Casimir bounds for Fe₆Ni₃ as a triangle of triangles

Sites 1, 3, 4, 6, 7, 9 are Fe³⁺ (s = 5/2); sites 2, 5, 8 are Ni²⁺ (s = 1). H = Σ J Sᵢ·Sⱼ over 12 bonds (model values, cm⁻¹):
J = 60 on 1–3, 4–6, 7–9
J = 30 on 1–2, 2–3, 4–5, 5–6, 7–8, 8–9
J = 10 on 1–9, 3–4, 6–7
Bound E₀, the lowest of its 1,259,712 energies, by splitting H into solvable pieces.

Bounds, including those in the coupled state's steps, are rounded outwards (lower ones down, upper ones up). Gaps, the slack and its shares come from the printed numbers.

If H is a sum of pieces, E₀ is at least the sum of their lowest eigenvalues. S(A) sums the spins on the sites A, so S(A)² = Σ s(s+1) + 2Σ Sᵢ·Sⱼ. Two such spins of sizes a and b, coupled to c (written a ⊗ b → c), have S(A)·S(B) = [c(c+1) − a(a+1) − b(b+1)]/2. Images are under the 6 symmetries generated by (1 3)(4 9)(5 8)(6 7) and (1 4 7)(2 5 8)(3 6 9).

Minimizing each bond, E₀ ≥ −6×30×1×(5/2 + 1) − 3×60×(5/2)×(5/2 + 1) − 3×10×(5/2)×(5/2 + 1) = −2467.5. That would need S₁·S(2,3,9) = −3.5 − 2×8.75 = −21, below its minimum −17.5.

A star is a site with some of its neighbours. A linear program shares the couplings among stars:
  5 S₁·S(2,3,9) ≥ −5×(5/2)×(6 + 1) = −87.5; likewise S₃·S(1,2,4), S₄·S(3,5,6), S₆·S(4,5,7), S₇·S(6,8,9) and S₉·S(1,7,8)
  25 S₁·S(2,3) ≥ −25×(5/2)×(7/2 + 1) = −281.25; likewise S₃·S(1,2), S₄·S(5,6), S₆·S(4,5), S₇·S(8,9) and S₉·S(7,8)
Pairs in several pieces get their full J: 25 + 5 = 30 on 1–2; 2×25 + 2×5 = 60 on 1–3; 2×5 = 10 on 1–9 (and pairs equivalent by symmetry). So E₀ ≥ −6×87.5 − 6×281.25 = −2212.5. No weights do better: ⟨Sᵢ·Sⱼ⟩ = −2.5 on 1–2, 2–3, 4–5, 5–6, 7–8, 8–9; −8.75 on 1–3, 4–6, 7–9; −6.25 on 1–9, 3–4, 6–7 obeys all such inequalities at this energy. But it makes S(1,2,3)² = 19.5 + 2×(−2×2.5 − 8.75) = −8, below its minimum 0.

Adding triangles:
  5 S₁·S(3,9) ≥ −5×(5/2)×(5 + 1) = −75; likewise S₃·S(1,4), S₄·S(3,6), S₆·S(4,7), S₇·S(6,9) and S₉·S(1,7)
  15 S(1,2,3)² ≥ 0; likewise S(4,5,6)² and S(7,8,9)²
  20 S₁·S₃ ≥ −20×(5/2)×(5/2 + 1) = −175; likewise S₄·S₆ and S₇·S₉
Pairs in several pieces get their full J: 30 + 20 + 2×5 = 60 on 1–3; 2×5 = 10 on 1–9 (and pairs equivalent by symmetry). Subtract the squares' s(s+1) terms, 90×8.75 + 45×2 = 877.5. So E₀ ≥ −6×75 − 3×175 − 877.5 = −1852.5.

S(A)², S(B)² and S(A)·S(B) commute, so mixed pieces are solvable too, bonded or not:
  0.6 S₁·S(2,3,6,9) + 0.1 S(2,3,6,9)² is least at 5/2 ⊗ 15/2 → 5: 0.6×(−21.25) + 0.1×63.75 = −6.375 [6 images]
  −0.6 S₂·S(4,6,7,9) + 0.4 S(4,6,7,9)² is least at 1 ⊗ 0 → 1: −0.6×0 + 0.4×0 = 0 [3 images]
  3.2 S₁·S(2,3,9) + 0.7 S(2,3,9)² is least at 5/2 ⊗ 5 → 5/2: 3.2×(−15) + 0.7×30 = −27 [6 images]
  −S₁·S(4,6,7) + 0.4 S(4,6,7)² is least at 5/2 ⊗ 5/2 → 5: −6.25 + 0.4×8.75 = −2.75 [6 images]
  −S₁·S(4,7,8) + 0.2 S(4,7,8)² is least at 5/2 ⊗ 6 → 17/2: −15 + 0.2×42 = −6.6 [6 images]
  24.2 S₂·S(1,3) + 24.6 S(1,3)² is least at 1 ⊗ 0 → 1: 24.2×0 + 24.6×0 = 0 [3 images]
Pairs in several pieces get their full J: 24.2 + 3.2 + 1.4 + 0.6 + 0.4 + 0.2 = 30 on 1–2; 49.2 + 2×3.2 + 4×0.8 + 2×0.6 = 60 on 1–3; 1.4 + 2×0.8 + 0.4 + 3×0.2 − 4×1 = 0 on 1–4; 0.4 + 0.2 − 0.6 = 0 on 1–5; 0.8 + 2×0.6 − 2×1 = 0 on 1–6; 1.4 + 0.2 − 0.6 − 1 = 0 on 1–8; 2×3.2 + 3×0.8 + 2×0.6 = 10 on 1–9 (and pairs equivalent by symmetry). Subtract the squares' s(s+1) terms, 172.2×8.75 + 6×2 = 1518.75. So E₀ ≥ −6×6.375 − 6×27 − 6×2.75 − 6×6.6 − 1518.75 = −1775.1.

Any state's mean energy bounds E₀ from above. A collinear state with 3, 6, 9 down frustrates 1–2, 4–5, 7–8 and gives −3×375 − 3×75 − 3×62.5 + 3×75 = −1312.5. In a coupled state Sᵢ acts as gᵢS(A) (projection theorem), with g = 1 at first. Joining A to B adds the energy K times the product S(A)·S(B), where K = Σ J gᵢgⱼ over the bonds between them:
  Align S(1,2) to 7/2: g = 2/7 for s = 1 and 5/7 for s = 5/2, inner bonds 30×2.5 = 75.
  Align S(5,8) to 2: g = 1/2.
  S(1,2) with S₃, 7/2 ⊗ 5/2 → 1: product (2 − 15.75 − 8.75)/2 = −11.25, K = 60×(5/7) + 30×(2/7) = 360/7, energy −4050/7; g scales by (15.75 − 11.25)/2 = 9/4 and −5/4.
  S(1,2,3) with S₇, 1 ⊗ 5/2 → 7/2: product (15.75 − 2 − 8.75)/2 = 2.5, K = 0, energy 0; g scales by (2 + 2.5)/15.75 = 2/7 and 5/7.
  S(1,2,3,7) with S₉, 7/2 ⊗ 5/2 → 1: product (2 − 15.75 − 8.75)/2 = −11.25, K = 10×(45/98) + 60×(5/7) = 2325/49, energy < −533.8; g scales by (15.75 − 11.25)/2 = 9/4 and −5/4.
  S(1,2,3,7,9) with S₄, 1 ⊗ 5/2 → 7/2: product (15.75 − 2 − 8.75)/2 = 2.5, K = 10×(−45/56) = −225/28, energy −1125/56; g scales by (2 + 2.5)/15.75 = 2/7 and 5/7.
  S(1,2,3,4,7,9) with S₆, 7/2 ⊗ 5/2 → 1: product (2 − 15.75 − 8.75)/2 = −11.25, K = 60×(5/7) + 10×(45/98) = 2325/49, energy < −533.8; g scales by (15.75 − 11.25)/2 = 9/4 and −5/4.
  S(1,2,3,4,6,7,9) with S(5,8), 1 ⊗ 2 → 1: product (2 − 2 − 6)/2 = −3, K = 30×(1/2)×(45/28) + 30×(−5/4)×(1/2) + 30×(1/2)×(405/392) + 30×(−45/56)×(1/2) = 1725/196, energy −5175/196.
So E₀ ≤ 75 − 4050/7 − 2×533.8 − 1125/56 − 5175/196 < −1617.6, with S = 1.

method | certified E₀ | relative gap to −1676.6
12 bonds | ≥ −2467.5 | 47%
+ 27 stars | ≥ −2212.5 | 32%
+ 3 triangles | ≥ −1852.5 | 10%
30 pieces as above | ≥ −1775.1 | 5.9%
best mixed pieces found (0.2 s) | ≥ −1772.8 | 5.7%
SDP, ⟨O†O⟩ ≥ 0 for O linear in the spins (8 moments, <0.1 s) | ≥ −1882.6 | 12%
SDP, O quadratic (132 moments, <0.1 s) | ≥ −1698.8 | 1.3%
collinear | ≤ −1312.5 | 22%
coupled | ≤ −1617.6 | 3.5%
matrix-product state (78 multiplets kept, S = 0, 0.7 s) | ≤ −1676.6 | 0

Uncertified ⟨Sᵢ·Sⱼ⟩, averaged over images, in the matrix-product state (coupled state in brackets): −0.53 (−0.27) on 1–2, −7.98 (−8.04) on 1–3, −4.80 (−4.11) on 1–9. The last split's slack, −1676.6 + 1775.1 = 98.5, divides among its pieces by how far their means in that state (from unrounded correlations) exceed their minima:
piece | mean | minimum | share with images
24.2 S₂·S(1,3) + 24.6 S(1,3)² | 12 | 0 | 37%
3.2 S₁·S(2,3,9) + 0.7 S(2,3,9)² | −23.3 | −27 | 23%
−S₁·S(4,7,8) + 0.2 S(4,7,8)² | −3.55 | −6.6 | 19%
−S₁·S(4,6,7) + 0.4 S(4,6,7)² | −0.7 | −2.75 | 12%
0.6 S₁·S(2,3,6,9) + 0.1 S(2,3,6,9)² | −5.2 | −6.375 | 7%
−0.6 S₂·S(4,6,7,9) + 0.4 S(4,6,7,9)² | 0.79 | 0 | 2%